Whole electrons as constraints: AsO⁺ as its bond stretches, (10e, 8o)

The bond length is set to r = 1.56, 2.3, 2.7 and 3.1 Å. At each point H is the Coulomb Hamiltonian of 10 electrons in the 8 active orbitals of a ¹A₁ CASSCF/cc-pVDZ solution, with 15 inner orbitals (8 a₁, 1 a₂, 3 b₁, 3 b₂) kept full. This finite model is defined by its integrals in double precision, and its lower bounds say nothing about the continuum.

The active orbitals are rotated to diagonalize their Löwdin population on one side of the bond, A (As), assigned to A if that exceeds ½, and made natural within each side. At 3.1 Å, A has orbitals 1, 2, 3 and 4 of these (C2v labels):
1 (a₁): As 4sσ
2 (b₁): As 4pπ
3 (b₂): As 4pπ
4 (a₁): As 4pσ
5 (a₁): O 2sσ
6 (a₁): O 2pσ
7 (b₁): O 2pπ
8 (b₂): O 2pπ

E(r) is H's lowest singlet eigenvalue, in millihartree (mEh) from −2308.838 hartree, and the stretching energy is E(3.1 Å) − E(1.56 Å). Do the density-matrix lower bounds share out fractions of an electron, and what does it buy to forbid that?

Energy bounds are rounded outwards (lower ones down, upper ones up). The gaps and percentages that follow come from the printed numbers.

⟨H⟩ is linear in the one- and two-electron density matrices (the moments), so its minimum under conditions that every state obeys is a lower bound, here certified in interval arithmetic. The minimizing moments are called the optimum. With annihilators a, occupations n = a†a and their total N, ⟨B†B⟩ ≥ 0 for any linear combination B of monomials aa (D), a†a† (Q) or a†a (G). For aaa (T1) or a†aa (T2), the three-electron terms cancel in ⟨B†B + BB†⟩ ≥ 0. The moments are spin-invariant, and obey the sum rules ⟨X(N − 10)⟩ = ⟨XS_z⟩ = 0 for X = 1 or a†a.

A count K, meaning a sum of occupations with integer coefficients, has integer eigenvalues, so ⟨(K − j)(K − j − 1)⟩ ≥ 0 for every whole j. This cut is linear in the moments. It says that if ⟨K⟩ has the fractional part f, then K's variance is at least f(1 − f), where G only asks for 0.

Full CI gives a numerically exact trial state Ψ, and a stretching energy of 208.078 mEh. Each lower bound below is followed by its gap to the trial energy, as a share of that. N_A counts the active electrons on A, and is listed by its mean and variance (rounded and uncertified). A ! marks a variance that no state could have.
r | E ≤ | N_A in Ψ | E ≥ by DQG | its N_A | E ≥ by DQG+T1+T2 | its N_A
1.56 Å | 0.319 | 4.166, 0.712 | −9.85 (4.9%) | 4.173, 0.677 | −0.924 (0.60%) | 4.168, 0.704
2.3 Å | 145.12 | 4.116, 0.325 | 117.5 (13%) | 4.142, 0.250 | 136.33 (4.2%) | 4.140, 0.291
2.7 Å | 192.29 | 4.107, 0.147 | 166.0 (13%) | 4.188, 0.122 ! | 181.62 (5.1%) | 4.191, 0.123 !
3.1 Å | 208.397 | 4.039, 0.040 | 196.61 (5.7%) | 4.149, 0.041 ! | 204.73 (1.8%) | 4.130, 0.034 !
So at 3.1 Å, DQG and DQG+T1+T2 share the charge between the sides as no state or mixture of states could.

At 3.1 Å, Ψ has the leading weights |21102211⟩ 0.933, |21112111⟩ 0.039, |01122211⟩ 0.014, |20112121⟩ 0.0056 (digits are occupations), and the mean occupations 1.97, 0.99, 0.99, 0.08, 2.00, 1.95, 1.01, 1.01. The DQG optimum has 1.96, 0.99, 0.99, 0.20, 1.99, 1.77, 1.05, 1.05. A search over coefficients 0 and ±1 now adds, at first one at a time, cuts that are violated by over 0.001 (n with no arrow counts both spins). Each line describes the optimum under the cuts above it, only the first few are shown, and a sum marked ≈ was taken before rounding. From DQG, each line's cut is the best of up to six tried, except an opening one for N_A.

From DQG, where E ≥ 196.61:
K = N_A = n₁ + n₂ + n₃ + n₄ has the mean 1.959 + 0.993 + 0.993 + 0.204 ≈ 4.149 and, from its terms' variances and covariances, the variance 0.080 + 0.031 + 0.031 + 0.203 + 2(−0.004 − 0.004 − 0.071 + 0.018 − 0.046 − 0.046) ≈ 0.041, below 0.149×0.851 = 0.127 (in Ψ, 4.039 and 0.040). Imposing ⟨(K − 4)(K − 5)⟩ ≥ 0 gives E ≥ 201.11, with 38% of the gap closed.
K = n₁↑ + n₃↓ − n₁↓ has the mean 0.485 and the variance 0.237, below 0.485×0.515 = 0.250 (in Ψ, 0.497 and 0.250). Imposing ⟨K(K − 1)⟩ ≥ 0 gives E ≥ 202.03, with 46% of the gap closed so far.
K = n₁↑ + n₂↓ − n₁↓ has the mean 0.485 and the variance 0.238, below 0.485×0.515 = 0.250 (in Ψ, 0.497 and 0.250). Imposing ⟨K(K − 1)⟩ ≥ 0 gives E ≥ 202.99, with 54% of the gap closed so far.

From DQG+T1+T2, where E ≥ 204.73:
K = N_A = n₁ + n₂ + n₃ + n₄ has the mean 4.130 and the variance 0.034, below 0.130×0.870 = 0.113 (in Ψ, 4.039 and 0.040). Imposing ⟨(K − 4)(K − 5)⟩ ≥ 0 gives E ≥ 207.583, with 78% of the gap closed.
K = n₅ + n₆ + n₇ has the mean 4.9375 and the variance 0.0565, below 0.9375×0.0625 = 0.0586 (in Ψ, 4.9549 and 0.0448). Imposing ⟨(K − 4)(K − 5)⟩ ≥ 0 gives E ≥ 207.616, with 79% of the gap closed so far.

At 2.3 Å, the orbitals are 1 [As 4sσ, a₁], 2 [As 4pπ, b₁], 3 [As 4pπ, b₂], 4 [As 4pσ, a₁], 5 [O 2sσ, a₁], 6 [O 2pσ, a₁], 7 [O 2pπ, b₁] and 8 [O 2pπ, b₂], with the first 4 on A. Ψ has the leading weights |21102211⟩ 0.308, |21012112⟩ 0.168, |20112121⟩ 0.168, |21112111⟩ 0.161, and the mean occupations 1.98, 0.75, 0.75, 0.63, 1.99, 1.38, 1.25, 1.25. The DQG optimum has 1.97, 0.76, 0.76, 0.65, 1.99, 1.36, 1.25, 1.25.

From DQG, where E ≥ 117.5:
K = n₇ + n₈ has the mean 2.5018 and the variance 0.2401, below 0.5018×0.4982 = 0.2500 (in Ψ, 2.5076 and 0.3189). Imposing ⟨(K − 2)(K − 3)⟩ ≥ 0 gives E ≥ 117.6, with 0.4% of the gap closed.
K = n₁↑ + n₈↑ − n₁↓ has the mean 0.6255 and the variance 0.2305, below 0.6255×0.3745 = 0.2342 (in Ψ, 0.6269 and 0.2370). Imposing ⟨K(K − 1)⟩ ≥ 0 gains next to nothing.
K = n₁↑ + n₇↑ − n₁↓ has the mean 0.6255 and the variance 0.2276, below 0.6255×0.3745 = 0.2342 (in Ψ, 0.6269 and 0.2370). Imposing ⟨K(K − 1)⟩ ≥ 0 gives E ≥ 117.8, with 1.1% of the gap closed so far.

The lower bounds after up to 34 such cuts each (at most 12 a round), with the share of each gap that the cut for N_A alone closes, and that all of them close (– if the search found none violated by over 0.001 at the start, or there was no gap):
r | DQG and cuts | N_A alone | all cuts | DQG+T1+T2 and cuts | N_A alone | all cuts
1.56 Å | −9.82 (4.9%) | – | 0.3% | −0.924 (0.60%) | – | –
2.3 Å | 117.8 (13%) | – | 1.1% | 136.33 (4.2%) | – | –
2.7 Å | 167.8 (12%) | 1.9% (E ≥ 166.5) | 6.8% | 182.09 (4.9%) | 3.9% (E ≥ 182.04) | 4.4%
3.1 Å | 203.01 (2.6%) | 38% (E ≥ 201.11) | 54% | 207.672 (0.35%) | 78% (E ≥ 207.583) | 80%

At 3.1 Å, DQG with cuts (7.2 s, the whole search included) is still looser than DQG+T1+T2 without (2.3 s). In this orbital space the stretching energy is at least 196.61 − 0.319 = 196.291 mEh by DQG, and at least 207.672 − 0.319 = 207.353 by DQG+T1+T2 and cuts.